The best order of 8 unequal ions in a quartic well

8 classical particles move on the x axis: 2 of kind A (charge q = 1, trap energy 0.25x⁴), 3 of kind B (charge q = 4, trap energy x⁴) and 3 of kind C (charge q = 6, trap energy 1.5x⁴). A pair at distance r adds qq′/r. Find the order in the ground state, and enclose its energy E₀.

Bounds, including the cost of other orders, are rounded outwards (lower ones down, upper ones up), and the closest rival's energy down and its slack up. Percentages come from the printed bounds.

In a fixed order each pair energy is convex in x′ − x, so it lies above its tangent at trial positions, a constant force qq′/r². The particles then decouple. With G the net force on one from the others, minimizing qx⁴/4 − Gx gives E ≥ E_trial − Σ [qx⁴/4 − Gx + ¾(G⁴/q)^(1/3)] for that whole order. Take ABCBBCCA at −2.664, −2.119, −1.328, −0.511, 0.226, 1.063, 1.974, 2.628. For each later particle, a row gives the distance, the pair energy and the force on that particle.
A₁ | 0.545, 7.339, 13.467 | 1.336, 4.491, 3.362 | 2.153, 1.858, 0.863 | 2.89, 1.384, 0.479 | 3.727, 1.61, 0.432 | 4.638, 1.294, 0.279 | 5.292, 0.189, 0.036
B₂ | 0.791, 30.341, 38.358 | 1.608, 9.95, 6.188 | 2.345, 6.823, 2.91 | 3.182, 7.542, 2.37 | 4.093, 5.864, 1.433 | 4.747, 0.843, 0.178
C₃ | 0.817, 29.376, 35.956 | 1.554, 15.444, 9.938 | 2.391, 15.056, 6.297 | 3.302, 10.902, 3.302 | 3.956, 1.517, 0.383
B₄ | 0.737, 21.71, 29.457 | 1.574, 15.248, 9.687 | 2.485, 9.658, 3.886 | 3.139, 1.274, 0.406
B₅ | 0.837, 28.674, 34.258 | 1.748, 13.73, 7.855 | 2.402, 1.665, 0.693
C₆ | 0.911, 39.517, 43.378 | 1.565, 3.834, 2.45
C₇ | 0.654, 9.174, 14.028
particle | G | qx³ | slack
A₁ | −18.918 | −18.906 | 3.3×10⁻⁶
B₂ | −37.97 | −38.059 | 7.3×10⁻⁵
C₃ | −14.156 | −14.052 | 0.00017
B₄ | −0.429 | −0.534 | 0.0018
B₅ | −0.022 | 0.046 | 0.010
C₆ | 7.216 | 7.207 | 2.0×10⁻⁶
C₇ | 46.105 | 46.152 | 1.6×10⁻⁵
A₈ | 18.174 | 18.15 | 1.4×10⁻⁵
The rows' pair energies sum to 18.165 + 61.363 + 72.295 + 47.89 + 44.069 + 43.351 + 9.174, and the trap adds 74.105. The minimum for ABCBBCCA is therefore in [370.399, 370.413].

trial for ABCBBCCA | lower | upper | gap/E₀
equal spacing 0.8 from −2.9, matched to the equilibrium | 336 | 375 | 11%
equilibrium rounded to 0.1 | 360.9 | 371.0 | 2.7%
equilibrium rounded to 0.01 | 369.68 | 370.42 | 0.20%
equilibrium rounded to 0.001 | 370.399 | 370.413 | 0.0038%

The closest rival, ACBBBCCA, taken at −2.631, −1.981, −1.193, −0.489, 0.239, 1.071, 1.978, 2.632, has the unbalanced forces −0.037, 0.101, −0.051, −0.002, −0.013, −0.077, 0.145, −0.042, so it can't go below its energy less its slack, 370.543 − 0.001 = 370.542. Certifying all 280 orders (up to reflection) at their equilibria, in interval arithmetic, took 0.6 s. The table has the lowest 14 and the highest two.
rank | order | spacings | E, at least
1 | ABCBBCCA | 0.55, 0.79, 0.82, 0.74, 0.84, 0.91, 0.65 | 370.4126
2 | ACBBBCCA | 0.65, 0.79, 0.70, 0.73, 0.83, 0.91, 0.65 | 370.543
3 | ABCBCBCA | 0.55, 0.79, 0.82, 0.85, 0.83, 0.80, 0.65 | 370.880
4 | ABCBCCBA | 0.55, 0.79, 0.83, 0.86, 0.95, 0.80, 0.55 | 370.918
5 | ACBBCBCA | 0.65, 0.79, 0.71, 0.85, 0.82, 0.79, 0.65 | 370.980
6 | ABCCBBCA | 0.55, 0.79, 0.94, 0.85, 0.71, 0.79, 0.65 | 370.999
7 | ABBCBCCA | 0.54, 0.68, 0.80, 0.85, 0.85, 0.91, 0.66 | 371.081
8 | AACCBBCB | 0.33, 0.58, 0.91, 0.84, 0.73, 0.81, 0.81 | 371.096
9 | ACCABBCB | 0.65, 0.90, 0.58, 0.49, 0.72, 0.80, 0.81 | 371.158
10 | ACCBABCB | 0.65, 0.91, 0.82, 0.49, 0.48, 0.80, 0.81 | 371.294
11 | ACCBBACB | 0.65, 0.91, 0.83, 0.72, 0.48, 0.56, 0.80 | 371.348
12 | ACACBBCB | 0.65, 0.56, 0.57, 0.84, 0.73, 0.81, 0.81 | 371.393
13 | AACBBCCB | 0.33, 0.58, 0.79, 0.72, 0.85, 0.93, 0.81 | 371.410
14 | ABCBACCB | 0.55, 0.79, 0.81, 0.50, 0.59, 0.93, 0.81 | 371.411
279 | BAABBCCC | 0.44, 0.26, 0.43, 0.69, 0.84, 0.95, 0.92 | 375.23
280 | BAABCCBC | 0.44, 0.26, 0.43, 0.80, 0.97, 0.82, 0.80 | 375.46
The first equilibrium's energy is at most 370.4127. So 370.4126 ≤ E₀ ≤ 370.4127, and the ground state is ABCBBCCA. Any inequivalent order costs at least 0.13 more, about 0.035% of E₀.